What an optimal P, Q and G certificate looks like

Example 1: propiolactone with its C3–C4 bond stretched to 1.90 Å, in 6-31G

Propiolactone (C₃H₄O₂, SMILES O=C1CCO1, with its heavy atoms numbered from the left), with its C3–C4 bond stretched from 1.53 to 1.90 Å. Its nuclei are fixed at these points, in Å:
O1 0.481 0.521 1.651
C2 0.167 0.144 0.569
C3 0.059 −1.258 −0.02
C4 −0.441 −0.121 −1.456
O5 −0.197 0.905 −0.489
H6 0.983 −1.783 −0.2
H7 −0.753 −1.873 0.334
H8 −1.483 −0.22 −1.728
H9 0.272 −0.129 −2.267
We keep 28 electrons in 48 localized RHF/6-31G orbitals, and freeze 10 core electrons. Filled in Hartree–Fock: 1 = sp(O1), 2 = p(O1), 3 = σ(O1–C2), 4 = π(O1–C2), 5 = σ(C2–C3), 6 = σ(C2–O5), 7 = σ(C3–C4), 8 = σ(C3–H6), 9 = σ(C3–H7), 10 = σ(C4–O5), 11 = σ(C4–H8), 12 = σ(C4–H9), 13 = sp(O5), 14 = p(O5). Empty: 15 = σ*(O1–C2), 16 = π*(O1–C2), 17 = σ*(C2–C3), 18 = σ*(C2–O5), 19 = σ*(C3–C4), 20 = σ*(C3–H6), 21 = σ*(C3–H7), 22 = σ*(C4–O5), 23 = σ*(C4–H8), 24 = σ*(C4–H9). Outer (empty, and beyond the valence shells): 25–28 = s, px, py, pz on O1; 29–32 = s, px, py, pz on C2; 33–36 = s, px, py, pz on C3; 37–40 = s, px, py, pz on C4; 41–44 = s, px, py, pz on O5; 45 = s on H6; 46 = s on H7; 47 = s on H8; 48 = s on H9.

H is the Hamiltonian in these orbitals, defined by its integrals rounded to doubles, and E₀ is its lowest singlet energy, in this finite basis and not the continuum. Energies are in millihartree, measured from the Hartree–Fock energy, rounded to −265.45933 hartree. Hartree–Fock means the solution that our iterations reach, which need not be the lowest. Bounds are proved, rounding errors included, and other numbers are only computed. The bounds are rounded outwards, and the windows between them come from the printed numbers. A solve can stop short of its optimum, usually by under 0.1 millihartree, so two solves of the same program can differ slightly.

A lower bound L comes from a semidefinite program that writes H − L as a sum of squares, plus terms that vanish at this electron number and spin. The P, Q and G conditions supply the squares O†O in which O is a sum of terms a_p a_q (P), of terms a†_p a†_q (Q), or of terms a†_p a_q and a constant (G).

An upper bound comes from a trial state, for which we try two or more choices of orbitals and starting point, suggested by a rough solve of a larger program that also has squares of cubic operators, and keep the most promising. Apart from the bound, we compute the state's second-order perturbation correction, from a random sample of its terms if there are too many to sum.

A selected-CI trial state of about 1 million determinants in localized orbitals gives E₀ ≤ −528.6, and second-order perturbation theory would lower its energy by 21.0. P, Q and G give E₀ ≥ −748.1, so the window between the bounds is 219.5 wide.

Each condition splits into blocks by the spin of O. Singlet P has the terms b(p,q) = (a_p↑ a_q↓ + a_q↑ a_p↓)/√2 and b(p,p) = a_p↑ a_p↓, and singlet Q has their adjoints. Singlet G has e(p,q) = (a†_p↑ a_q↑ + a†_p↓ a_q↓)/√2. For a triplet block we show one spin component, which carries the weight of all three. Every term of G has its Hartree–Fock mean subtracted. A block's weight is the sum of its squared coefficients, its rank counts its orthogonal squares that weigh over 1 millihartree, and its slack is the mean of its squares in the trial state. The slacks add up to the window, apart from rounding. A spin multiplet of squares counts once in the rank, and in full in the weight.
block | rank | weight | slack
singlet P | 545 | 25000 | 17.60
triplet P | 406 | 52000 | 17.21
singlet Q | 49 | 4000 | 14.22
triplet Q | 11 | 1200 | 3.21
singlet G | 472 | 64000 | 133.49
triplet G | 273 | 27000 | 33.74

Let Z be a block's Gram matrix, so that its squares sum to Σ Z_AB A†B over its terms A and B. A term's weight is Z_AA. Completing the square on A splits off Z_AA O†O, with O = Σ_B (Z_AB/Z_AA) B. The bound is tight only if O nearly annihilates the ground state. If Hartree–Fock dominates that state, O is built mostly of terms that annihilate Hartree–Fock, and uses the other terms X to cancel what correlation leaves. If X is nearly orthogonal to the rest of those, its best coefficient is about −Σ_B c_B ⟨X†B⟩/⟨X†X⟩, where the c_B are the coefficients of the terms that annihilate Hartree–Fock. Below, means are in the trial state, in thousandths.

Singlet P. Here are some of its heaviest terms.
term | orbitals | weight
b(46,46) | outer s(H7) | 280
b(47,47) | outer s(H8) | 270
b(46,21) | outer s(H7) and σ*(C3–H7) | 230
b(47,23) | outer s(H8) and σ*(C4–H8) | 230
b(25,25) | outer s(O1) | 180
b(46,9) | outer s(H7) and σ(C3–H7) | 180
b(30,29) | outer px(C2) and outer s(C2) | 170
b(28,25) | outer pz(O1) and outer s(O1) | 170

Complete the square on b(46,46). The largest term of O that doesn't annihilate Hartree–Fock is X = b(9,9), for σ(C3–H7), with ⟨X†X⟩ = 983. The largest that do are these.
term B | orbitals | coefficient | ⟨B†B⟩ | ⟨X†B⟩
b(46,46) | outer s(H7) | 1.00 | 0.59 | −23
b(21,21) | σ*(C3–H7) | 0.38 | 6.5 | −77
b(46,21) | outer s(H7) and σ*(C3–H7) | 0.35 | 0.083 | −8
b(46,9) | outer s(H7) and σ(C3–H7) | −0.32 | 0.48 | 4
b(21,9) | σ*(C3–H7) and σ(C3–H7) | −0.31 | 4.1 | −6
b(33,21) | outer s(C3) and σ*(C3–H7) | 0.14 | 0.065 | 4
These suggest −(−1.00·23 − 0.38·77 − 0.35·8 − 0.32·4 + 0.31·6 + 0.14·4)/983 = 0.055 for the coefficient of X, and the certificate has 0.079.
With only the terms that annihilate Hartree–Fock, ⟨O†O⟩ would be 3.6. With all its terms it is 0.70.

Complete the square on b(25,25). The largest term of O that doesn't annihilate Hartree–Fock is X = b(2,2), for p(O1), with ⟨X†X⟩ = 977. The largest that do are these.
term B | orbitals | coefficient | ⟨B†B⟩ | ⟨X†B⟩
b(25,25) | outer s(O1) | 1.00 | 0.56 | −8
b(26,26) | outer px(O1) | 0.40 | 0.67 | −4
b(27,27) | outer py(O1) | 0.36 | 1.5 | −35
b(28,28) | outer pz(O1) | 0.34 | 0.74 | −7
b(15,15) | σ*(O1–C2) | 0.33 | 3.1 | −14
b(25,15) | outer s(O1) and σ*(O1–C2) | −0.28 | 0.35 | 4
These suggest −(−1.00·8 − 0.40·4 − 0.36·35 − 0.34·7 − 0.33·14 − 0.28·4)/977 = 0.031 for the coefficient of X, and the certificate has 0.068.
With only the terms that annihilate Hartree–Fock, ⟨O†O⟩ would be 6.2. With all its terms it is 2.2.

Triplet P. Here are some of its heaviest terms.
term | orbitals | weight
a47↑ a11↑ | outer s(H8) and σ(C4–H8) | 1100
a45↑ a8↑ | outer s(H6) and σ(C3–H6) | 1100
a27↑ a2↑ | outer py(O1) and p(O1) | 970
a25↑ a1↑ | outer s(O1) and sp(O1) | 950
a42↑ a14↑ | outer px(O5) and p(O5) | 890
a41↑ a14↑ | outer s(O5) and p(O5) | 800
a41↑ a13↑ | outer s(O5) and sp(O5) | 770
a25↑ a2↑ | outer s(O1) and p(O1) | 710

Complete the square on a47↑ a11↑. Its largest terms are these.
term B | orbitals | coefficient | ⟨B†B⟩
a47↑ a11↑ | outer s(H8) and σ(C4–H8) | 1.00 | 0.066
a23↑ a11↑ | σ*(C4–H8) and σ(C4–H8) | 0.48 | 1.4
a47↑ a14↑ | outer s(H8) and p(O5) | 0.12 | 1.0
a47↑ a12↑ | outer s(H8) and σ(C4–H9) | −0.11 | 0.98
a42↑ a11↑ | outer px(O5) and σ(C4–H8) | 0.10 | 5.3
With only the terms that annihilate Hartree–Fock, ⟨O†O⟩ would be 0.18. With all its terms it is 0.19.

Complete the square on a41↑ a14↑. The largest term of O that doesn't annihilate Hartree–Fock is X = a14↑ a2↑, for p(O5) and p(O1), with ⟨X†X⟩ = 972. The largest that do are these.
term B | orbitals | coefficient | ⟨B†B⟩ | ⟨X†B⟩
a41↑ a14↑ | outer s(O5) and p(O5) | 1.00 | 2.1 | 1
a42↑ a13↑ | outer px(O5) and sp(O5) | 0.51 | 4.8 | 0
a42↑ a6↑ | outer px(O5) and σ(C2–O5) | 0.29 | 4.8 | 0
a42↑ a10↑ | outer px(O5) and σ(C4–O5) | 0.28 | 4.8 | 0
a43↑ a14↑ | outer py(O5) and p(O5) | −0.18 | 3.8 | −1
These suggest −(1.00·1 + 0.18·1)/972 = −0.001 for the coefficient of X, and the certificate has 0.007.
With only the terms that annihilate Hartree–Fock, ⟨O†O⟩ would be 0.75. With all its terms it is 0.75.

Singlet Q. Here are some of its heaviest terms.
term | orbitals | weight
b(1,1)† | sp(O1) | 350
b(13,13)† | sp(O5) | 320
b(12,12)† | σ(C4–H9) | 220
b(11,11)† | σ(C4–H8) | 220
b(8,8)† | σ(C3–H6) | 210
b(3,3)† | σ(O1–C2) | 200
b(6,6)† | σ(C2–O5) | 170
b(5,5)† | σ(C2–C3) | 150

Complete the square on b(1,1)†. The largest term of O that doesn't annihilate Hartree–Fock is X = b(16,16)†, for π*(O1–C2), with ⟨X†X⟩ = 950. The largest that do are these.
term B | orbitals | coefficient | ⟨B†B⟩ | ⟨X†B⟩
b(1,1)† | sp(O1) | 1.00 | 2.9 | −20
b(2,2)† | p(O1) | 0.28 | 3.9 | −6
b(4,4)† | π(O1–C2) | 0.26 | 17.5 | −117
b(3,3)† | σ(O1–C2) | 0.22 | 2.9 | −7
b(3,1)† | σ(O1–C2) and sp(O1) | 0.18 | 0.95 | 2
These suggest −(−1.00·20 − 0.28·6 − 0.26·117 − 0.22·7 + 0.18·2)/950 = 0.056 for the coefficient of X, and the certificate has 0.081.
With only the terms that annihilate Hartree–Fock, ⟨O†O⟩ would be 7.8. With all its terms it is 4.1.

Triplet Q. Here are some of its heaviest terms.
term | orbitals | weight
a†22↑ a†10↑ | σ*(C4–O5) and σ(C4–O5) | 250
a†15↑ a†3↑ | σ*(O1–C2) and σ(O1–C2) | 230
a†18↑ a†6↑ | σ*(C2–O5) and σ(C2–O5) | 220
a†16↑ a†4↑ | π*(O1–C2) and π(O1–C2) | 81
a†17↑ a†5↑ | σ*(C2–C3) and σ(C2–C3) | 35
a†16↑ a†14↑ | π*(O1–C2) and p(O5) | 32
a†19↑ a†7↑ | σ*(C3–C4) and σ(C3–C4) | 29
a†16↑ a†6↑ | π*(O1–C2) and σ(C2–O5) | 28

Complete the square on a†22↑ a†10↑. The largest term of O that doesn't annihilate Hartree–Fock is X = a†42↑ a†16↑, for outer px(O5) and π*(O1–C2), with ⟨X†X⟩ = 961. The largest that do are these.
term B | orbitals | coefficient | ⟨B†B⟩ | ⟨X†B⟩
a†22↑ a†10↑ | σ*(C4–O5) and σ(C4–O5) | 1.00 | 3.9 | 0
a†18↑ a†6↑ | σ*(C2–O5) and σ(C2–O5) | 0.44 | 3.5 | 0
a†19↑ a†7↑ | σ*(C3–C4) and σ(C3–C4) | −0.21 | 5.9 | 0
a†22↑ a†6↑ | σ*(C4–O5) and σ(C2–O5) | 0.21 | 12.2 | 0
a†16↑ a†14↑ | π*(O1–C2) and p(O5) | −0.20 | 7.7 | −2
These suggest −(0.20·2)/961 = 0.000 for the coefficient of X, and the certificate has −0.007.
With only the terms that annihilate Hartree–Fock, ⟨O†O⟩ would be 3.5. With all its terms it is 3.6.

Singlet G. Here are some of its heaviest terms.
term | orbitals | weight
e(3,15) | σ*(O1–C2) → σ(O1–C2) | 880
e(1,25) | outer s(O1) → sp(O1) | 740
e(6,18) | σ*(C2–O5) → σ(C2–O5) | 700
e(10,22) | σ*(C4–O5) → σ(C4–O5) | 670
e(2,27) | outer py(O1) → p(O1) | 660
e(14,42) | outer px(O5) → p(O5) | 640
e(11,47) | outer s(H8) → σ(C4–H8) | 610
e(8,45) | outer s(H6) → σ(C3–H6) | 590

Complete the square on e(3,15). The largest term of O that doesn't annihilate Hartree–Fock is X = e(16,4), for π(O1–C2) → π*(O1–C2), with ⟨X†X⟩ = 967. The largest that do are these.
term B | orbitals | coefficient | ⟨B†B⟩ | ⟨X†B⟩
e(3,15) | σ*(O1–C2) → σ(O1–C2) | 1.00 | 11.5 | −66
e(4,16) | π*(O1–C2) → π(O1–C2) | 0.31 | 31.4 | −117
e(1,1) | sp(O1) | 0.28 | 10.6 | 0
e(2,2) | p(O1) | 0.27 | 17.4 | −2
e(3,28) | outer pz(O1) → σ(O1–C2) | 0.25 | 0.96 | −6
e(2,27) | outer py(O1) → p(O1) | −0.25 | 7.1 | 30
e(4,26) | outer px(O1) → π(O1–C2) | −0.24 | 4.7 | 16
These suggest −(−1.00·66 − 0.31·117 − 0.27·2 − 0.25·6 − 0.25·30 − 0.24·16)/967 = 0.120 for the coefficient of X, and the certificate has 0.173.
With only the terms that annihilate Hartree–Fock, ⟨O†O⟩ would be 60.6. With all its terms it is 5.7.

Complete the square on e(11,47). The largest term of O that doesn't annihilate Hartree–Fock is X = e(23,11), for σ(C4–H8) → σ*(C4–H8), with ⟨X†X⟩ = 988. The largest that do are these.
term B | orbitals | coefficient | ⟨B†B⟩ | ⟨X†B⟩
e(11,47) | outer s(H8) → σ(C4–H8) | 1.00 | 1.2 | −6
e(11,23) | σ*(C4–H8) → σ(C4–H8) | 0.33 | 9.9 | −78
e(11,11) | σ(C4–H8) | −0.21 | 20.5 | 3
e(23,23) | σ*(C4–H8) | −0.18 | 16.6 | −3
e(47,47) | outer s(H8) | −0.11 | 1.7 | 0
e(12,47) | outer s(H8) → σ(C4–H9) | −0.10 | 0.049 | −2
These suggest −(−1.00·6 − 0.33·78 − 0.21·3 + 0.18·3 + 0.10·2)/988 = 0.032 for the coefficient of X, and the certificate has 0.040.
With only the terms that annihilate Hartree–Fock, ⟨O†O⟩ would be 2.7. With all its terms it is 0.84.

Triplet G. Here are some of its heaviest terms.
term | orbitals | weight
a†8↓ a45↑ | outer s(H6) → σ(C3–H6) | 600
a†12↓ a48↑ | outer s(H9) → σ(C4–H9) | 590
a†3↓ a15↑ | σ*(O1–C2) → σ(O1–C2) | 360
a†12↓ a24↑ | σ*(C4–H9) → σ(C4–H9) | 300
a†8↓ a20↑ | σ*(C3–H6) → σ(C3–H6) | 290
a†2↓ a27↑ | outer py(O1) → p(O1) | 270
a†10↓ a22↑ | σ*(C4–O5) → σ(C4–O5) | 260
a†14↓ a42↑ | outer px(O5) → p(O5) | 250

Complete the square on a†8↓ a45↑. The largest term of O that doesn't annihilate Hartree–Fock is X = a†20↓ a8↑, for σ(C3–H6) → σ*(C3–H6), with ⟨X†X⟩ = 985. The largest that do are these.
term B | orbitals | coefficient | ⟨B†B⟩ | ⟨X†B⟩
a†8↓ a45↑ | outer s(H6) → σ(C3–H6) | 1.00 | 0.75 | 6
a†8↓ a20↑ | σ*(C3–H6) → σ(C3–H6) | 0.43 | 6.8 | 77
a†8↓ a33↑ | outer s(C3) → σ(C3–H6) | 0.18 | 0.15 | −3
a†8↓ a30↑ | outer px(C2) → σ(C3–H6) | −0.12 | 0.030 | −1
a†8↓ a34↑ | outer px(C3) → σ(C3–H6) | 0.12 | 0.30 | −4
a†8↓ a38↑ | outer px(C4) → σ(C3–H6) | −0.12 | 0.028 | −1
a†8↓ a37↑ | outer s(C4) → σ(C3–H6) | −0.11 | 0.020 | 0
These suggest −(1.00·6 + 0.43·77 − 0.18·3 + 0.12·1 − 0.12·4 + 0.12·1)/985 = −0.039 for the coefficient of X, and the certificate has −0.048.
With only the terms that annihilate Hartree–Fock, ⟨O†O⟩ would be 2.6. With all its terms it is 0.36.

Complete the square on a†3↓ a15↑. The largest term of O that doesn't annihilate Hartree–Fock is X = a†15↓ a3↑, for σ(O1–C2) → σ*(O1–C2), with ⟨X†X⟩ = 983. The largest that do are these.
term B | orbitals | coefficient | ⟨B†B⟩ | ⟨X†B⟩
a†3↓ a15↑ | σ*(O1–C2) → σ(O1–C2) | 1.00 | 3.2 | 46
a†2↓ a27↑ | outer py(O1) → p(O1) | −0.29 | 2.1 | −7
a†4↓ a26↑ | outer px(O1) → π(O1–C2) | −0.28 | 1.1 | −6
a†3↓ a28↑ | outer pz(O1) → σ(O1–C2) | 0.27 | 0.33 | 8
a†3↓ a29↑ | outer s(C2) → σ(O1–C2) | 0.26 | 0.10 | 4
a†3↓ a32↑ | outer pz(C2) → σ(O1–C2) | 0.23 | 0.10 | 5
These suggest −(1.00·46 + 0.29·7 + 0.28·6 + 0.27·8 + 0.26·4 + 0.23·5)/983 = −0.055 for the coefficient of X, and the certificate has −0.095.
With only the terms that annihilate Hartree–Fock, ⟨O†O⟩ would be 11.8. With all its terms it is 3.5.

Example 2: acrylic acid with its C2–C3 bond stretched to 1.75 Å, in the valence orbitals of 6-31G

The definitions and methods carry over from above, with every symbol now referring to this example.

Acrylic acid (C₃H₄O₂, SMILES C=CC(=O)O, with its heavy atoms numbered from the left), with its C2–C3 bond stretched from 1.48 to 1.75 Å. Its nuclei are fixed at these points, in Å:
C1 0.048 −2.109 0
C2 0.704 −0.958 0
C3 −0.148 0.571 0
O4 −1.344 0.713 0
O5 0.701 1.611 0
H6 0.552 −3.06 0
H7 −1.03 −2.117 0
H8 1.781 −0.888 0
H9 0.209 2.446 0
We keep 28 electrons in 24 localized RHF/6-31G valence orbitals, freeze 10 core electrons and leave out everything beyond the span of the intrinsic atomic orbitals (built on a minimal ANO-RCC basis). Filled in Hartree–Fock: 1 = σ(C1–C2), 2 = πz(C1–C2), 3 = σ(C1–H6), 4 = σ(C1–H7), 5 = σ(C2–C3), 6 = σ(C2–H8), 7 = σ(C3–O4), 8 = πz(C3–O4), 9 = σ(C3–O5), 10 = sp(O4), 11 = p(O4), 12 = sp(O5), 13 = pz(O5), 14 = σ(O5–H9). Empty: 15 = σ*(C1–C2), 16 = πz*(C1–C2), 17 = σ*(C1–H6), 18 = σ*(C1–H7), 19 = σ*(C2–C3), 20 = σ*(C2–H8), 21 = σ*(C3–O4), 22 = πz*(C3–O4), 23 = σ*(C3–O5), 24 = σ*(O5–H9).

Energies are in millihartree, measured from the Hartree–Fock energy, rounded to −265.49924 hartree.

A selected-CI trial state of about 2 million determinants in localized orbitals gives E₀ ≤ −302.0, and second-order perturbation theory would lower its energy by 0.89. P, Q and G give E₀ ≥ −395.8, so the window between the bounds is 93.8 wide.

block | rank | weight | slack
singlet P | 32 | 1400 | 4.18
triplet P | 8 | 1700 | 2.30
singlet Q | 83 | 7000 | 8.79
triplet Q | 44 | 8000 | 7.02
singlet G | 136 | 25000 | 53.94
triplet G | 76 | 9100 | 17.43

Singlet P. Here are some of its heaviest terms.
term | orbitals | weight
b(21,21) | σ*(C3–O4) | 120
b(23,23) | σ*(C3–O5) | 110
b(24,24) | σ*(O5–H9) | 79
b(15,15) | σ*(C1–C2) | 76
b(17,17) | σ*(C1–H6) | 76
b(23,21) | σ*(C3–O5) and σ*(C3–O4) | 70
b(19,19) | σ*(C2–C3) | 69
b(18,18) | σ*(C1–H7) | 66

Complete the square on b(21,21). The largest term of O that doesn't annihilate Hartree–Fock is X = b(7,7), for σ(C3–O4), with ⟨X†X⟩ = 984. The largest that do are these.
term B | orbitals | coefficient | ⟨B†B⟩ | ⟨X†B⟩
b(21,21) | σ*(C3–O4) | 1.00 | 4.0 | −52
b(22,22) | πz*(C3–O4) | 0.44 | 20.4 | −8
b(23,23) | σ*(C3–O5) | 0.41 | 6.6 | −5
b(19,19) | σ*(C2–C3) | 0.27 | 14.1 | −4
b(23,19) | σ*(C3–O5) and σ*(C2–C3) | 0.22 | 1.8 | −4
These suggest −(−1.00·52 − 0.44·8 − 0.41·5 − 0.27·4 − 0.22·4)/984 = 0.060 for the coefficient of X, and the certificate has 0.083.
With only the terms that annihilate Hartree–Fock, ⟨O†O⟩ would be 16.2. With all its terms it is 5.0.

Complete the square on b(15,15). The largest term of O that doesn't annihilate Hartree–Fock is X = b(2,2), for πz(C1–C2), with ⟨X†X⟩ = 948. The largest that do are these.
term B | orbitals | coefficient | ⟨B†B⟩ | ⟨X†B⟩
b(15,15) | σ*(C1–C2) | 1.00 | 3.4 | −12
b(18,18) | σ*(C1–H7) | 0.58 | 8.1 | −4
b(17,17) | σ*(C1–H6) | 0.57 | 8.1 | −4
b(20,20) | σ*(C2–H8) | 0.54 | 8.1 | −5
b(16,16) | πz*(C1–C2) | 0.43 | 32.0 | −169
b(19,19) | σ*(C2–C3) | 0.35 | 14.1 | −7
These suggest −(−1.00·12 − 0.58·4 − 0.57·4 − 0.54·5 − 0.43·169 − 0.35·7)/948 = 0.100 for the coefficient of X, and the certificate has 0.112.
With only the terms that annihilate Hartree–Fock, ⟨O†O⟩ would be 30.5. With all its terms it is 5.4.

Triplet P. Here are some of its heaviest terms.
term | orbitals | weight
a15↑ a1↑ | σ*(C1–C2) and σ(C1–C2) | 370
a20↑ a6↑ | σ*(C2–H8) and σ(C2–H8) | 350
a17↑ a3↑ | σ*(C1–H6) and σ(C1–H6) | 340
a18↑ a4↑ | σ*(C1–H7) and σ(C1–H7) | 320
a19↑ a5↑ | σ*(C2–C3) and σ(C2–C3) | 51
a15↑ a4↑ | σ*(C1–C2) and σ(C1–H7) | 16
a15↑ a6↑ | σ*(C1–C2) and σ(C2–H8) | 14
a21↑ a7↑ | σ*(C3–O4) and σ(C3–O4) | 14

Complete the square on a15↑ a1↑. The largest term of O that doesn't annihilate Hartree–Fock is X = a5↑ a4↑, for σ(C2–C3) and σ(C1–H7), with ⟨X†X⟩ = 968. The largest that do are these.
term B | orbitals | coefficient | ⟨B†B⟩ | ⟨X†B⟩
a15↑ a1↑ | σ*(C1–C2) and σ(C1–C2) | 1.00 | 2.4 | 0
a20↑ a6↑ | σ*(C2–H8) and σ(C2–H8) | −0.51 | 1.6 | 0
a17↑ a3↑ | σ*(C1–H6) and σ(C1–H6) | 0.49 | 1.5 | 0
a18↑ a4↑ | σ*(C1–H7) and σ(C1–H7) | 0.38 | 1.5 | 2
a19↑ a5↑ | σ*(C2–C3) and σ(C2–C3) | −0.27 | 7.3 | −2
a15↑ a4↑ | σ*(C1–C2) and σ(C1–H7) | −0.19 | 9.3 | 0
These suggest −(0.38·2 + 0.27·2)/968 = −0.001 for the coefficient of X, and the certificate has −0.006.
With only the terms that annihilate Hartree–Fock, ⟨O†O⟩ would be 2.1. With all its terms it is 2.1.

Complete the square on a19↑ a5↑. The largest term of O that doesn't annihilate Hartree–Fock is X = a5↑ a3↑, for σ(C2–C3) and σ(C1–H6), with ⟨X†X⟩ = 968. The largest that do are these.
term B | orbitals | coefficient | ⟨B†B⟩ | ⟨X†B⟩
a15↑ a1↑ | σ*(C1–C2) and σ(C1–C2) | −1.92 | 2.4 | 0
a20↑ a6↑ | σ*(C2–H8) and σ(C2–H8) | 1.41 | 1.6 | 0
a19↑ a5↑ | σ*(C2–C3) and σ(C2–C3) | 1.00 | 7.3 | 3
a17↑ a3↑ | σ*(C1–H6) and σ(C1–H6) | −0.84 | 1.5 | −3
a15↑ a5↑ | σ*(C1–C2) and σ(C2–C3) | 0.39 | 9.3 | 0
These suggest −(1.00·3 + 0.84·3)/968 = −0.006 for the coefficient of X, and the certificate has −0.016.
With only the terms that annihilate Hartree–Fock, ⟨O†O⟩ would be 12.4. With all its terms it is 12.7.

Singlet Q. Here are some of its heaviest terms.
term | orbitals | weight
b(10,10)† | sp(O4) | 520
b(12,12)† | sp(O5) | 450
b(11,10)† | p(O4) and sp(O4) | 340
b(13,12)† | pz(O5) and sp(O5) | 310
b(10,8)† | sp(O4) and πz(C3–O4) | 270
b(7,7)† | σ(C3–O4) | 250
b(1,1)† | σ(C1–C2) | 240
b(13,13)† | pz(O5) | 240

Complete the square on b(10,10)†. The largest term of O that doesn't annihilate Hartree–Fock is X = b(22,22)†, for πz*(C3–O4), with ⟨X†X⟩ = 945. The largest that do are these.
term B | orbitals | coefficient | ⟨B†B⟩ | ⟨X†B⟩
b(10,10)† | sp(O4) | 1.00 | 0.71 | −20
b(11,11)† | p(O4) | 0.20 | 1.1 | −6
b(8,8)† | πz(C3–O4) | 0.17 | 17.5 | −123
b(10,7)† | sp(O4) and σ(C3–O4) | 0.16 | 0.40 | 4
b(22,8)† | πz*(C3–O4) and πz(C3–O4) | −0.13 | 19.6 | −53
b(21,10)† | σ*(C3–O4) and sp(O4) | 0.10 | 2.9 | 0
b(7,7)† | σ(C3–O4) | 0.08 | 3.1 | −8
b(23,11)† | σ*(C3–O5) and p(O4) | −0.07 | 10.4 | 0
These suggest −(−1.00·20 − 0.20·6 − 0.17·123 + 0.16·4 + 0.13·53 − 0.08·8)/945 = 0.037 for the coefficient of X, and the certificate has 0.052.
With only the terms that annihilate Hartree–Fock, ⟨O†O⟩ would be 2.0. With all its terms it is 0.56.

Triplet Q. Here are some of its heaviest terms.
term | orbitals | weight
a†21↑ a†7↑ | σ*(C3–O4) and σ(C3–O4) | 850
a†24↑ a†14↑ | σ*(O5–H9) and σ(O5–H9) | 710
a†23↑ a†9↑ | σ*(C3–O5) and σ(C3–O5) | 630
a†11↑ a†10↑ | p(O4) and sp(O4) | 370
a†13↑ a†12↑ | pz(O5) and sp(O5) | 360
a†22↑ a†10↑ | πz*(C3–O4) and sp(O4) | 290
a†22↑ a†8↑ | πz*(C3–O4) and πz(C3–O4) | 280
a†23↑ a†12↑ | σ*(C3–O5) and sp(O5) | 250

Complete the square on a†21↑ a†7↑. Its largest terms are these.
term B | orbitals | coefficient | ⟨B†B⟩
a†21↑ a†7↑ | σ*(C3–O4) and σ(C3–O4) | 1.00 | 1.2
a†21↑ a†10↑ | σ*(C3–O4) and sp(O4) | 0.44 | 0.93
a†22↑ a†8↑ | πz*(C3–O4) and πz(C3–O4) | 0.39 | 2.1
a†23↑ a†11↑ | σ*(C3–O5) and p(O4) | 0.19 | 4.0
a†19↑ a†11↑ | σ*(C2–C3) and p(O4) | 0.16 | 4.7
a†23↑ a†9↑ | σ*(C3–O5) and σ(C3–O5) | 0.13 | 1.8
a†19↑ a†5↑ | σ*(C2–C3) and σ(C2–C3) | −0.08 | 4.3
With only the terms that annihilate Hartree–Fock, ⟨O†O⟩ would be 0.52. With all its terms it is 0.53.

Singlet G. Here are some of its heaviest terms.
term | orbitals | weight
e(7,21) | σ*(C3–O4) → σ(C3–O4) | 1000
e(14,24) | σ*(O5–H9) → σ(O5–H9) | 940
e(9,23) | σ*(C3–O5) → σ(C3–O5) | 820
e(1,15) | σ*(C1–C2) → σ(C1–C2) | 780
e(4,18) | σ*(C1–H7) → σ(C1–H7) | 680
e(6,20) | σ*(C2–H8) → σ(C2–H8) | 660
e(14,14) | σ(O5–H9) | 590
e(24,24) | σ*(O5–H9) | 560

Complete the square on e(7,21). The largest term of O that doesn't annihilate Hartree–Fock is X = e(22,8), for πz(C3–O4) → πz*(C3–O4), with ⟨X†X⟩ = 969. The largest that do are these.
term B | orbitals | coefficient | ⟨B†B⟩ | ⟨X†B⟩
e(7,21) | σ*(C3–O4) → σ(C3–O4) | 1.00 | 12.7 | −79
e(8,22) | πz*(C3–O4) → πz(C3–O4) | 0.28 | 36.0 | −123
e(11,11) | p(O4) | −0.24 | 8.9 | 4
e(10,10) | sp(O4) | −0.24 | 3.0 | 0
e(21,21) | σ*(C3–O4) | −0.19 | 16.0 | −1
e(11,23) | σ*(C3–O5) → p(O4) | 0.19 | 7.1 | −53
e(8,8) | πz(C3–O4) | −0.16 | 46.8 | −24
These suggest −(−1.00·79 − 0.28·123 − 0.24·4 + 0.19·1 − 0.19·53 + 0.16·24)/969 = 0.124 for the coefficient of X, and the certificate has 0.150.
With only the terms that annihilate Hartree–Fock, ⟨O†O⟩ would be 34.9. With all its terms it is 1.4.

Complete the square on e(6,20). The largest term of O that doesn't annihilate Hartree–Fock is X = e(20,6), for σ(C2–H8) → σ*(C2–H8), with ⟨X†X⟩ = 988. The largest that do are these.
term B | orbitals | coefficient | ⟨B†B⟩ | ⟨X†B⟩
e(6,20) | σ*(C2–H8) → σ(C2–H8) | 1.00 | 10.1 | −86
e(1,15) | σ*(C1–C2) → σ(C1–C2) | −0.18 | 11.1 | 20
e(15,15) | σ*(C1–C2) | 0.16 | 13.3 | 0
e(1,1) | σ(C1–C2) | 0.15 | 13.1 | 0
e(5,19) | σ*(C2–C3) → σ(C2–C3) | 0.15 | 19.1 | −27
e(19,19) | σ*(C2–C3) | 0.14 | 38.2 | −1
e(20,20) | σ*(C2–H8) | −0.12 | 19.0 | −3
These suggest −(−1.00·86 − 0.18·20 − 0.15·27 − 0.14·1 + 0.12·3)/988 = 0.095 for the coefficient of X, and the certificate has 0.123.
With only the terms that annihilate Hartree–Fock, ⟨O†O⟩ would be 20.1. With all its terms it is 1.6.

Triplet G. Here are some of its heaviest terms.
term | orbitals | weight
a†14↓ a24↑ | σ*(O5–H9) → σ(O5–H9) | 550
a†7↓ a21↑ | σ*(C3–O4) → σ(C3–O4) | 500
a†6↓ a20↑ | σ*(C2–H8) → σ(C2–H8) | 410
a†3↓ a17↑ | σ*(C1–H6) → σ(C1–H6) | 380
a†4↓ a18↑ | σ*(C1–H7) → σ(C1–H7) | 370
a†9↓ a23↑ | σ*(C3–O5) → σ(C3–O5) | 350
a†1↓ a15↑ | σ*(C1–C2) → σ(C1–C2) | 300
a†10↓ a21↑ | σ*(C3–O4) → sp(O4) | 250

Complete the square on a†14↓ a24↑. The largest term of O that doesn't annihilate Hartree–Fock is X = a†24↓ a14↑, for σ(O5–H9) → σ*(O5–H9), with ⟨X†X⟩ = 985. The largest that do are these.
term B | orbitals | coefficient | ⟨B†B⟩ | ⟨X†B⟩
a†14↓ a24↑ | σ*(O5–H9) → σ(O5–H9) | 1.00 | 8.1 | 85
a†24↓ a24↑ | σ*(O5–H9) | 0.31 | 3.0 | −7
a†9↓ a23↑ | σ*(C3–O5) → σ(C3–O5) | −0.23 | 5.8 | −9
a†14↓ a14↑ | σ(O5–H9) | 0.16 | 3.1 | 7
a†12↓ a9↑ | σ(C3–O5) → sp(O5) | 0.12 | 2.3 | 0
a†12↓ a24↑ | σ*(O5–H9) → sp(O5) | 0.11 | 0.83 | −17
a†12↓ a14↑ | σ(O5–H9) → sp(O5) | −0.11 | 2.2 | −6
These suggest −(1.00·85 − 0.31·7 + 0.23·9 + 0.16·7 − 0.11·17 + 0.11·6)/985 = −0.086 for the coefficient of X, and the certificate has −0.095.
With only the terms that annihilate Hartree–Fock, ⟨O†O⟩ would be 8.7. With all its terms it is 0.76.

Complete the square on a†6↓ a20↑. The largest term of O that doesn't annihilate Hartree–Fock is X = a†20↓ a6↑, for σ(C2–H8) → σ*(C2–H8), with ⟨X†X⟩ = 986. The largest that do are these.
term B | orbitals | coefficient | ⟨B†B⟩ | ⟨X†B⟩
a†6↓ a20↑ | σ*(C2–H8) → σ(C2–H8) | 1.00 | 8.5 | 86
a†1↓ a15↑ | σ*(C1–C2) → σ(C1–C2) | −0.25 | 3.9 | −7
a†5↓ a19↑ | σ*(C2–C3) → σ(C2–C3) | 0.13 | 14.5 | 10
a†20↓ a20↑ | σ*(C2–H8) | 0.13 | 2.8 | −4
a†5↓ a20↑ | σ*(C2–H8) → σ(C2–C3) | −0.07 | 0.87 | −9
a†16↓ a16↑ | πz*(C1–C2) | −0.06 | 10.0 | 0
a†1↓ a20↑ | σ*(C2–H8) → σ(C1–C2) | −0.05 | 0.49 | −6
These suggest −(1.00·86 + 0.25·7 + 0.13·10 − 0.13·4 + 0.07·9 + 0.05·6)/986 = −0.091 for the coefficient of X, and the certificate has −0.115.
With only the terms that annihilate Hartree–Fock, ⟨O†O⟩ would be 11.6. With all its terms it is 1.7.